Borromean windows of AAABB and its parts, in two-Yukawa wells

Particles move in the three-dimensional continuum at zero total momentum, with H = Σkᵢpᵢ² + gΣxᵢⱼ v(rᵢⱼ), p = −i∇ and v(r) = 2.5 exp(−2r)/r − exp(−r)/r. Here k = ħ²/2m is 1/4 for A and 1 for B, and x is 0.4 for AA, 1 for AB and 0 for BB. Like particles are bosons. For AAA, AAB, ABB, AAAB, AABB and AAABB, numbered as written, bound the critical g above which H has negative spectrum. Which can be bound while none of their parts is?

Bounds are rounded outwards (lower ones down, upper ones up), which can only narrow a proved window. The table's ratios come from the printed bounds, and are also rounded outwards.

Counting nodes at zero energy shows that p² + gv first binds at g₀ ∈ [7.5426, 7.5427]. So a pair binds at g₀(kᵢ + kⱼ)/x, which is in [9.428, 9.429] for AA and [9.428, 9.429] for AB.
If the kinetic energy T is at least Σaᵢⱼpᵢⱼ², with each pᵢⱼ conjugate to rᵢⱼ, then H ≥ 0 for g ≤ g₀ min(a/x). The naive shares (kᵢ + kⱼ)/(number of bodies − 1) drop each pair's overall motion, and Hall and Post's (kᵢ + kⱼ)(mᵢ + mⱼ)/Σm do not. Better still, take a simplex with squared edges Dᵢⱼ, put (Dⱼₗ − Dᵢₗ)/2Dᵢⱼ of each spectator's pₗ into pᵢⱼ, match T whenever pᵢ = −pⱼ and the rest vanish, and tune D until a is nearly proportional to x. Shares and their equations are exact rationals, used unrounded, and decimals of a/x are rounded down. In the other direction, a trial state has negative energy above g = ⟨T⟩/⟨−Σxv⟩.

AAA. For AA, the naive a/x = 5/8 gives 4.714, and Hall and Post's 5/6 gives 6.285.

AAB. For AA and AB, the naive a/x = (5/8, 5/8) gives 4.714, and Hall and Post's (10/9, 25/36) gives 5.237. Edges D₁₂ = 25 and D₁₃ = 38 give p₁₂ = (p₁ − p₂)/2 and p₁₃ = (p₁ − p₃)/2 + (13/76)p₂. Matching needs
a₁₂ + 0.2164 a₁₃ ≈ 0.5
(1/4) a₁₂ + 1.4503 a₁₃ ≈ 1.25
so T ≈ 0.3256 p₁₂² + 0.8058 (p₁₃² + p₂₃²). Now a/x ≥ (0.8140, 0.8057), and nothing binds up to 6.077.

ABB. For AB, the naive a/x = 5/8 gives 4.714, and Hall and Post's 25/24 gives 7.856. Edges D₁₂ = 34 and D₂₃ = 61 give p₁₂ = (p₁ − p₂)/2 + (27/68)p₃ and p₂₃ = (p₂ − p₃)/2. Matching needs
(4673/4624) a₁₂ + (1/4) a₂₃ = 5/4
(3721/2312) a₁₂ + a₂₃ = 2
so T = (2312/1875) (p₁₂² + p₁₃²) + (29/1875) p₂₃². Now a/x ≥ 1.233, and nothing binds up to 9.300.

AAAB. For AA and AB, the naive a/x = (5/12, 5/12) gives 3.142, and Hall and Post's (10/13, 0.4807) gives 3.625. Edges D₁₂ = 19 and D₁₄ = 28 give p₁₂ = (p₁ − p₂)/2 and p₁₄ = (p₁ − p₄)/2 + (9/56)(p₂ + p₃). Matching needs
(3/2) a₁₂ + (361/1568) a₁₄ = 1/2
(1/2) a₁₂ + (2937/1568) a₁₄ = 5/4
so T = (313/1300) (p₁₂² + p₁₃² + p₂₃²) + (196/325) (p₁₄² + p₂₄² + p₃₄²). Now a/x ≥ (0.6019, 0.6030), and nothing binds up to 4.539.

AABB. For AA and AB, the naive a/x = (5/12, 5/12) gives 3.142, and Hall and Post's (1, 5/8) gives 4.714. Edges D₁₂ = 32, D₁₃ = 61 and D₃₄ = 100 give p₁₂ = (p₁ − p₂)/2, p₁₃ = (p₁ − p₃)/2 + (29/122)p₂ + (39/122)p₄ and p₃₄ = (p₃ − p₄)/2. Matching needs
a₁₂ + 0.2752 a₁₃ ≈ 0.5
(1/4) a₁₂ + 1.5834 a₁₃ + (1/4) a₃₄ ≈ 1.25
2.6874 a₁₃ + a₃₄ ≈ 2
so T ≈ 0.2959 p₁₂² + 0.7416 (p₁₃² + p₁₄² + p₂₃² + p₂₄²) + 0.007015 p₃₄². Now a/x ≥ (0.7397, 0.7415), and nothing binds up to 5.579.

AAABB. For AA and AB, the naive a/x = (5/16, 5/16) gives 2.357, and Hall and Post's (5/7, 0.4464) gives 3.367. Edges D₁₂ = 32, D₁₄ = 57 and D₄₅ = 89 give p₁₂ = (p₁ − p₂)/2, p₁₄ = (p₁ − p₄)/2 + (25/114)(p₂ + p₃) + (16/57)p₅ and p₄₅ = (p₄ − p₅)/2. Matching needs
(3/2) a₁₂ + 0.3152 a₁₄ ≈ 0.5
(1/2) a₁₂ + 2.0904 a₁₄ + (1/4) a₄₅ ≈ 1.25
3.6570 a₁₄ + a₄₅ ≈ 2
so T ≈ 0.2189 (p₁₂² + p₁₃² + p₂₃²) + 0.5446 (p₁₄² + p₁₅² + p₂₄² + p₂₅² + p₃₄² + p₃₅²) + 0.008393 p₄₅². Now a/x ≥ (0.5472, 0.5446), and nothing binds up to 4.107.

Sums of correlated Gaussians (their number and time in brackets) give upper bounds. A cluster also has negative spectrum once any part of it does, which gives the better upper bound 9.429 for ABB (from AB). The last column is the critical g relative to the g at which one of the cluster's pairs first binds, so it is at most 1.
cluster | critical g ≥ | ≤, small basis | ≤, large basis | ratio
AAA | 6.285 | 7.737 (8, 0.4 s) | 7.660 (32, 4.4 s) | [0.666, 0.813]
AAB | 6.077 | 7.638 (8, 0.2 s) | 7.465 (32, 1.8 s) | [0.644, 0.792]
ABB | 9.300 | 9.507 (8, 0.2 s) | 9.457 (32, 1.1 s) | [0.986, 1.000]
AAAB | 4.539 | 6.206 (6, 0.4 s) | 6.045 (28, 7.2 s) | [0.481, 0.642]
AABB | 5.579 | 7.151 (10, 0.7 s) | 7.028 (48, 17 s) | [0.591, 0.746]
AAABB | 4.107 | 5.744 (6, 1.6 s) | 5.585 (28, 31 s) | [0.435, 0.593]
AAA is bound with no bound part for 7.660 < g ≤ 9.428. AAB is bound with no bound part for 7.465 < g ≤ 9.428. For ABB no window below the pair's 9.428 is proved. AAAB is bound with no bound part for 6.045 < g ≤ 6.077. AABB has negative spectrum before any pair does, but AAB is only excluded up to 6.077, so which of them binds first is undecided. AAABB has negative spectrum before any pair does, but AAAB is only excluded up to 4.539, so which of them binds first is undecided.